Which solvable potential comes closest to a Coulomb-plus-logarithmic potential for charmonium?

In the continuum in three dimensions, H = −0.625∇² + V(r), in GeV and GeV⁻¹, for two quarks of mass 1.6, with V(r) = −0.1/r + 0.6 ln r. With n radial nodes, bound the levels (n = 2, ℓ = 1), (n = 3, ℓ = 0), (n = 0, ℓ = 6) and (n = 2, ℓ = 3) by pointwise comparison with solvable potentials. Errors, in brackets, are relative to the kinetic energy.

Bounds are rounded outwards (lower ones down, upper ones up). Errors and the gap come from the printed numbers.

Let U be V plus the centrifugal term. If U − W ≥ c everywhere, min–max puts each level above c plus W's level, and U − W ≤ c puts it below. Each c is proved in interval arithmetic, for rounded parameters. Only some of the forms tried are listed. On each side the last is the best, leaving aside any that barely improves on a simpler one. Errors are measured from the middle of the node count's interval.

For n = 2, ℓ = 1, U = −0.1/r + 0.6 ln r + 1.25/r², and a validated node count gives 1.4895 < E < 1.4896, with a kinetic energy near 0.309.
- The Coulomb form, W = 0.625[s(s − 1)/r² − b/r], has the level 0.625[−b²/(2n + 2s)²]. With s = 2 and b = 5.6: W = 1.25/r² − 3.5/r and U − W ≥ 1.6407, tightest at r ≈ 5.7. Adding 0.625[−(5.6/8)²] ≈ −0.3063 gives E ≥ 1.334 (50%).
- The Pöschl–Teller form, W = 0.625[α²s(s − 1)/sinh²(αr) − α²b(b + 1) sech²(αr)], has the level 0.625[−α²(b − s − 2n)²] if b > s + 2n. With α = 0.15, s = 1.52 and b = 8.48: W = 0.011115/sinh²(0.15r) − 1.13049 sech²(0.15r) and U − W ≥ 1.5848, tightest at r ≈ 1.7 and 9.5. Adding 0.625[−(0.15·2.96)²] ≈ −0.1232 gives E ≥ 1.461 (9.2%).
- From below, the search found no gain from moving s away from 2 in the Coulomb form.
- The oscillator form, W = 0.625[s(s − 1)/r² + b²r²], has the level 0.625[b(4n + 2s + 1)]. With s = 2 and b = 0.0743: W = 1.25/r² + 0.00345030625r² and U − W ≤ 1.029, tightest at r ≈ 9.4. Adding 0.625[0.0743·13] ≈ 0.6037 gives E ≤ 1.633 (46%).
- The trigonometric Rosen–Morse form, W = 0.625[s(s − 1)α²/sin²(αr) − bα cot(αr)], has the level 0.625[−b²/(2n + 2s)² + α²(n + s)²] inside a wall at π/α. With α = 0.14, s = 2.75 and b = 4.89: W = 0.058953125/sin²(0.14r) − 0.427875 cot(0.14r) and U − W ≤ 1.3972, tightest at r ≈ 1.8 and 9.9. Adding 0.625[0.665² − (4.89/9.5)²] ≈ 0.1108 gives E ≤ 1.508 (6.0%).
- From above, the search found no gain from moving s away from 2 in the oscillator form.
The gap is 15%. This is how far the two best curves lie from U:
r | 1.3 | 4.4 | 9.3 | 12 | 14
probability inside r | 2% | 15% | 50% | 90% | 98%
Pöschl–Teller, below | 0.0353 | 0.0762 | 0.0003 | 0.0223 | 0.0630
trigonometric Rosen–Morse, above | 0.0517 | 0.0386 | 0.0011 | 0.0125 | 0.0589

For n = 3, ℓ = 0, U = −0.1/r + 0.6 ln r, and a validated node count gives 1.5515 < E < 1.5516, with a kinetic energy near 0.309.
- Pöschl–Teller, with α = 0.18, s = 0.7 and b = 8.61: W = −0.0042525/sinh²(0.18r) − 1.675527525 sech²(0.18r) and U − W ≥ 1.5454, tightest at r ≈ 0.60 and 9.9. Adding 0.625[−(0.18·1.91)²] ≈ −0.0739 gives E ≥ 1.471 (26%).
- Oscillator, with s = 1 and b = 0.0639: W = 0.00255200625r² and U − W ≤ 1.1209, tightest at r ≈ 11. Adding 0.625[0.0639·15] ≈ 0.5991 gives E ≤ 1.720 (55%).
- Trigonometric Rosen–Morse, with α = 0.14, s = 1.95 and b = 4.27: W = 0.022693125/sin²(0.14r) − 0.373625 cot(0.14r) and U − W ≤ 1.4194, tightest at r ≈ 1.3 and 12. Adding 0.625[0.693² − (4.27/9.9)²] ≈ 0.1839 gives E ≤ 1.604 (17%).

For n = 0, ℓ = 6, U = −0.1/r + 0.6 ln r + 26.25/r², and a validated node count gives 1.695495 < E < 1.695496, with a kinetic energy near 0.305.
- Coulomb, with s = 7 and b = 9.74: W = 26.25/r² − 6.0875/r and U − W ≥ 1.9802, tightest at r ≈ 10. Adding 0.625[−(9.74/14)²] ≈ −0.3025 gives E ≥ 1.677 (6.1%).
- Pöschl–Teller, with α = 0.075, s = 5.93 and b = 14.4: W = 0.1027789453125/sinh²(0.075r) − 0.779625 sech²(0.075r) and U − W ≥ 1.9465, tightest at r ≈ 7.9. Adding 0.625[−(0.075·8.47)²] ≈ −0.25221 gives E ≥ 1.6942 (0.42%).
- Oscillator, with s = 7 and b = 0.0661: W = 26.25/r² + 0.00273075625r² and U − W ≤ 1.1003, tightest at r ≈ 11. Adding 0.625[0.0661·15] ≈ 0.6197 gives E ≤ 1.720 (8.0%).
- Trigonometric Rosen–Morse, with α = 0.069, s = 8.42 and b = 11.6: W = 0.18590633775/sin²(0.069r) − 0.50025 cot(0.069r) and U − W ≤ 1.781629, tightest at r ≈ 13. Adding 0.625[0.58098² − (11.6/16.84)²] ≈ −0.085598 gives E ≤ 1.69604 (0.18%).

For n = 2, ℓ = 3, U = −0.1/r + 0.6 ln r + 7.5/r², and a validated node count gives 1.68709 < E < 1.68710, with a kinetic energy near 0.306.
- Coulomb, with s = 4 and b = 8.35: W = 7.5/r² − 5.21875/r and U − W ≥ 1.8862, tightest at r ≈ 8.5. Adding 0.625[−(8.35/12)²] ≈ −0.3026 gives E ≥ 1.583 (34%).
- Pöschl–Teller, with α = 0.093, s = 3.2 and b = 12.8: W = 0.0380556/sinh²(0.093r) − 0.9548496 sech²(0.093r) and U − W ≥ 1.8459, tightest at r ≈ 3.9 and 13. Adding 0.625[−(0.093·5.6)²] ≈ −0.1695 gives E ≥ 1.676 (3.6%).
- Oscillator, with s = 4 and b = 0.0583: W = 7.5/r² + 0.00212430625r² and U − W ≤ 1.1768, tightest at r ≈ 12. Adding 0.625[0.0583·17] ≈ 0.6194 gives E ≤ 1.797 (36%).
- Trigonometric Rosen–Morse, with α = 0.086, s = 5.23 and b = 8.66: W = 0.10226310525/sin²(0.086r) − 0.465475 cot(0.086r) and U − W ≤ 1.67606, tightest at r ≈ 4.1 and 14. Adding 0.625[0.62178² − (8.66/14.46)²] ≈ 0.01746 gives E ≤ 1.6936 (2.1%).

By these comparisons, the step from (n = 2, ℓ = 1) up to (n = 3, ℓ = 0) is between −0.04 and 0.15, which leaves their order open.